Concavity in a coupling for two bosons and an impurity on the complete graph of five sites

The bonds ⟨ij⟩ are 1–2, 1–3, 1–4, 1–5, 2–3, 2–4, 2–5, 3–4, 3–5, 4–5. Two bosons hop with amplitude −t and an impurity with −t′. Two bosons on one site have energy U, and each boson on the impurity's site adds V. Bound the lowest eigenvalue E(V) over the whole range given, and at its midpoint the ground-state mean O of dH/dV, which is the number of bosons on the impurity's site.
  (a) t = 1; t′ = 1; U = 3; 5 ≤ V ≤ 7
  (b) t = 2; t′ = 1; U = 3; 1 ≤ V ≤ 3
  (c) t = 1; t′ = 4; U = 2; −1 ≤ V ≤ 3
  (d) t = 3; t′ = 3; U = 2; 3 ≤ V ≤ 9

Bounds are rounded outwards (lower ones down, upper ones up). Percentages come from the rounded numbers as printed.

(a) Let ψ depend on the particles' sites, in the order named. No off-diagonal element is positive, so by Perron–Frobenius some ground state is nonnegative and has every symmetry. Up to the site permutations (1 2 3 4 5) and (1 2), and exchanging the bosons, the amplitudes (with their weights) are ψ₁ on [1,1,1] (5), ψ₂ on [1,1,2] (20), ψ₃ on [1,2,1] (40), ψ₄ on [1,2,3] (60). The weight w counts the configurations that share an amplitude. H is symmetric for the squared norm Σ wψ², and ⟨H⟩ = Σ wψ(Hψ)/Σ wψ². On the amplitudes, H acts as
  (Hψ)₁ = (3 + 2V)ψ₁ − 4ψ₂ − 8ψ₃
  (Hψ)₂ = −ψ₁ − 2ψ₃ − 6ψ₄
  (Hψ)₃ = −ψ₁ − ψ₂ + (−4 + V)ψ₃ − 6ψ₄
  (Hψ)₄ = −2ψ₂ − 4ψ₃ − 6ψ₄

For any positive ψ, the lowest level is a weighted average of the entry-by-entry ratios Hψ/ψ, as the overlap of ψ with that nonnegative ground state shows. So the least ratio is a lower bound (Barta). Barta's bound at the two ends:
  at V = 5, ψ = (15, 32, 27, 42) gives Hψ = (−149, −321, −272, −424) and E ≥ −212/21 ≥ −10.10
  at V = 7, ψ = (16, 43, 31, 56) gives Hψ = (−148, −414, −302, −546) and E ≥ −39/4 = −9.75
A minimum of linear functions is concave, so in between E lies above the chord through these bounds: E ≥ −10.975 + 0.175V.

The trial state (4, 9, 7, 12) gives
  E ≤ [−1600 − 16200 − 31640 − 84960 + (160 + 1960)V]/(80 + 1620 + 1960 + 8640) = (−134400 + 2120V)/12300,
so −9.925 ≤ E(6) ≤ −9.89. The midpoint's ground state is a trial state at both ends, so E(midpoint ± s) ≤ E(midpoint) ± sO. Thus (−9.75 + 9.89) ≤ O ≤ (−9.89 + 10.1), or 0.140 ≤ O ≤ 0.210. Numerically (uncertified) E(6) ≈ −9.894 and O ≈ 0.176, so the range is 40% of |O|.

(b) Now
  (Hψ)₁ = (3 + 2V)ψ₁ − 4ψ₂ − 16ψ₃
  (Hψ)₂ = −ψ₁ − 4ψ₃ − 12ψ₄
  (Hψ)₃ = −2ψ₁ − 2ψ₂ + (−7 + V)ψ₃ − 9ψ₄
  (Hψ)₄ = −4ψ₂ − 6ψ₃ − 10ψ₄

Barta's bound at the two ends:
  at V = 1, ψ = (36, 41, 44, 47) gives Hψ = (−688, −776, −841, −898) and E ≥ −841/44 ≥ −19.12
  at V = 3, ψ = (36, 51, 49, 59) gives Hψ = (−664, −940, −901, −1088) and E ≥ −166/9 ≥ −18.45
The chord gives E ≥ −19.455 + 0.335V.

The trial state (10, 13, 13, 15) gives
  E ≤ [−11500 − 62920 − 141440 − 252000 + (1000 + 6760)V]/(500 + 3380 + 6760 + 13500) = (−467860 + 7760V)/24140,
so −18.785 ≤ E(2) ≤ −18.73. The ends then give (−18.45 + 18.73) ≤ O ≤ (−18.73 + 19.12), or 0.280 ≤ O ≤ 0.390. Numerically E(2) ≈ −18.739 and O ≈ 0.329, so the range is 33% of |O|.

(c) Now
  (Hψ)₁ = (2 + 2V)ψ₁ − 16ψ₂ − 8ψ₃
  (Hψ)₂ = −4ψ₁ − 10ψ₂ − 2ψ₃ − 6ψ₄
  (Hψ)₃ = −ψ₁ − ψ₂ + (−7 + V)ψ₃ − 15ψ₄
  (Hψ)₄ = −2ψ₂ − 10ψ₃ − 12ψ₄

Barta's bound at the two ends:
  at V = −1, ψ = (45, 41, 51, 49) gives Hψ = (−1064, −986, −1229, −1180) and E ≥ −1229/51 ≥ −24.10
  at V = 3, ψ = (37, 46, 49, 55) gives Hψ = (−832, −1036, −1104, −1242) and E ≥ −1242/55 ≥ −22.59
The chord gives E ≥ −23.7225 + 0.3775V.

The trial state (10, 11, 13, 14) gives
  E ≤ [−13000 − 57200 − 167440 − 268800 + (1000 + 6760)V]/(500 + 2420 + 6760 + 11760) = (−506440 + 7760V)/21440,
so −23.345 ≤ E(1) ≤ −23.25. The ends then give (−22.59 + 23.25)/2 ≤ O ≤ (−23.25 + 24.1)/2, or 0.330 ≤ O ≤ 0.425. Numerically E(1) ≈ −23.268 and O ≈ 0.377, so the range is 25% of |O|.

(d) Now
  (Hψ)₁ = (2 + 2V)ψ₁ − 12ψ₂ − 24ψ₃
  (Hψ)₂ = −3ψ₁ − 7ψ₂ − 6ψ₃ − 18ψ₄
  (Hψ)₃ = −3ψ₁ − 3ψ₂ + (−12 + V)ψ₃ − 18ψ₄
  (Hψ)₄ = −6ψ₂ − 12ψ₃ − 18ψ₄

Barta's bound at the two ends:
  at V = 3, ψ = (26, 31, 30, 33) gives Hψ = (−884, −1069, −1035, −1140) and E ≥ −380/11 ≥ −34.55
  at V = 9, ψ = (31, 51, 41, 54) gives Hψ = (−976, −1668, −1341, −1770) and E ≥ −295/9 ≥ −32.78
The chord gives E ≥ −35.435 + 0.295V.

The trial state (8, 11, 10, 12) gives
  E ≤ [−14240 − 82940 − 157200 − 289440 + (640 + 4000)V]/(320 + 2420 + 4000 + 8640) = (−543820 + 4640V)/15380,
so −33.665 ≤ E(6) ≤ −33.54. The ends then give (−32.78 + 33.54)/3 ≤ O ≤ (−33.54 + 34.55)/3, or 0.253 ≤ O ≤ 0.337. Numerically E(6) ≈ −33.552 and O ≈ 0.295, so the range is 28% of |O|.